Exactly solvable pieces for the SU(4) Heisenberg model on the rhombohedral lattice, J = (1, 1/2)

SU(4) spins, each with four colours, sit on the infinite rhombohedral lattice (triangular layers in ABC stacking). Its 3D cell has one site (A), and A(1,−1,0) is A shifted by (1,−1,0) cells. Each cell's six bonds form two symmetry classes:
class 1, J₁ = 1: A–A(1,−1,0), A–A(1,0,1), A–A(0,1,1) (in a layer, making sheets)
class 2, J₂ = 1/2: A–A(1,0,0), A–A(0,1,0), A–A(0,0,1) (between layers, making a connected net)
H = Σ J Pᵢⱼ counts each bond once, and Pᵢⱼ swaps two sites' colours. Bound the ground-state energy per site, e.

Decimal bounds are rounded outwards (lower ones down, upper ones up). Gaps and percentages come from the printed numbers.

Let pₖ be the mean of ⟨P⟩ over class k. The classes have 3 and 3 bonds per site, so e = 3p₁ + (3/2)p₂. An operator inequality on a small piece, averaged over its symmetry copies, constrains p₁ and p₂ in any state. Minimizing e under such constraints gives a lower bound. A piece's sites are numbered as listed. The sum C of all swaps within a set equals Σ (column − row) over the boxes of its Young diagram, which has at most four rows, and subsets' diagrams combine by the Littlewood–Richardson rule. Diagrams are given by row lengths, in the order of the C terms.

Single bonds allow −1 ≤ p₁, p₂ ≤ 1, so e ≥ −9/2, with the optimum p = (−1, −1).

Stars.
(a) On the six-arm star {A, A(1,−1,0), A(−1,1,0), A(1,0,1), A(−1,0,−1), A(0,1,1), A(0,−1,−1)}, P₁₂+P₁₃+P₁₄+P₁₅+P₁₆+P₁₇ = C(1…7) − C(2…7) has minimum −3, at [2³,1] [2³] (C = −6, −3), [3,2,1,1] [3,2,1] (C = −3, 0) and [4,1³] [4,1,1] (C = 0, 3), and next −2. Its six bonds of class 1 give 6p₁ ≥ −3, which the last optimum's −6 violates.
(b) On the twelve-arm star {A, A(1,0,0), A(−1,0,0), A(0,1,0), A(0,−1,0), A(0,0,1), A(0,0,−1), A(1,−1,0), A(−1,1,0), A(1,0,1), A(−1,0,−1), A(0,1,1), A(0,−1,−1)}, P₁₂+P₁₃+P₁₄+P₁₅+P₁₆+P₁₇+P₁₈+P₁₉+P₁,₁₀+P₁,₁₁+P₁,₁₂+P₁,₁₃ = C(1…13) − C(2…13) has minimum −3, at [4³,1] [4³] (C = 3, 6), [5,4,3,1] [5,4,3] (C = 6, 9), [5,5,2,1] [5,5,2] (C = 9, 12) and others, and next −2. Its six class-1 and six class-2 bonds give 6p₁ + 6p₂ ≥ −3, which the last optimum's −12 violates.
By (a) and (b), e = (1/4)(6p₁) + (1/4)(6p₁ + 6p₂) ≥ −3/4 − 3/4 = −3/2, now at p = (−1/2, 0).

Simplices gain nothing, as p = (−1/2, 0) still satisfies all 3 inequalities kept for these pieces, which aren't listed here.

Complete multipartite pieces.
(c) On the complete bipartite graph of 2 + 3 sites {A, A(1,−1,0), A(1,0,0), A(1,0,1), A(0,−1,−1)}, P₁₃+P₁₄+P₁₅+P₂₃+P₂₄+P₂₅ = C(1…5) − C(3…5) − C(1,2) has minimum −4, at [2,1³] [2,1] [1,1] (C = −5, 0, −1), and next −3, for example at [2,1³] [1³] [2] (C = −5, −3, 1). Its bonds 1–4, 1–5, 2–4, 2–5 (class 1) and 1–3, 2–3 (class 2) give 4p₁ + 2p₂ ≥ −4, which the last optimum's −2 satisfies.
They gain nothing, as p = (−1/2, 0) still satisfies all 5 inequalities kept for these pieces. The others aren't listed here.

Pieces with weighted inner bonds gain nothing, as p = (−1/2, 0) still satisfies all 67 inequalities kept for these pieces, which aren't listed here.

Trial states give upper bounds.
A group of n sites, antisymmetrized in n colours, has P = −1 inside. Between groups of n and m sites with s colours in common, ⟨P⟩ = s/(nm).
Colour {A} with 1 and {A(−1,0,0), A(0,−1,0), A(0,0,1)} with 2,3,4, and repeat by (1,1,1), (1,−1,1) and (1,−1,−1). Then p₁ = (3 × (−1) + 6 × 0 + 3 × 1/3)/12 = −1/6 and p₂ = (6 × 0 + 6 × 1/3)/12 = 1/6, so e ≤ −1/4 = −0.25.
Colour {A, A(−1,1,0), A(1,0,1), A(0,1,1)} with 1,2,3,4, and repeat by (1,1,1), (1,−1,1) and (1,−1,−1). Then p₁ = (5 × (−1) + 7 × 1/4)/12 = −13/48 and p₂ = 1/4, so e ≤ −7/16 = −0.4375.
Random colours have e = 9/8, and the second state gains 25/16 on that.

Each row keeps the pieces above it, except in the last column. Gaps run from the exact fractions above to the −7/16 of the second state, relative to that gain.
pieces added | inequalities kept for these pieces (the strongest for each left side) | e ≥ | gap | e ≥ from these and single bonds
single bonds | 4 | −4.5000 | 260% | −4.5000
stars | 7 | −1.5000 | 68% | −1.5000
simplices | 3 | −1.5000 | 68% | −4.5000
complete multipartite pieces | 5 | −1.5000 | 68% | −3.0000
pieces with weighted inner bonds | 67 | −1.5000 | 68% | −3.0000
The last column also rests on:
  7p₁ + 4p₂ ≥ −7, from weights 2 (1–3, 1–4, 1–5, 2–3, 2–4, 2–5) and −1 (1–2) on the 5-site piece {A, A(1,−1,0), A(1,0,0), A(1,0,1), A(0,−1,−1)}
  for complete multipartite pieces, e = (3/4)(4p₁ + 2p₂) ≥ −3
  for pieces with weighted inner bonds, e = (3/8)p₁ + (3/8)(7p₁ + 4p₂) ≥ −3/8 − 21/8 = −3
Of the inequalities kept in all rows together, 78 aren't printed above, as no bound in the table needs them.

So −1.5000 ≤ e ≤ −0.4375. The second state leaves slack 11/8 in (a) and 23/8 in (b). Multiplied by 1/4 and 1/4, that is 32% and 68% of the gap of 17/16. With e ≤ −7/16, single bonds and the lettered inequalities force −0.500 ≤ p₁ ≤ 0.209; −0.709 ≤ p₂ ≤ 0.709.

Varying J₂ alone also uses:
  6p₂ ≥ −3, from equal weights on the six-arm star {A, A(1,0,0), A(−1,0,0), A(0,1,0), A(0,−1,0), A(0,0,1), A(0,0,−1)}
The bound is then a broken line:
J₂ | optimal p | e ≥
0 to 1 | (−1/2, 0) | −3/2
1 to 2 | (0, −1/2) | −(3/2)J₂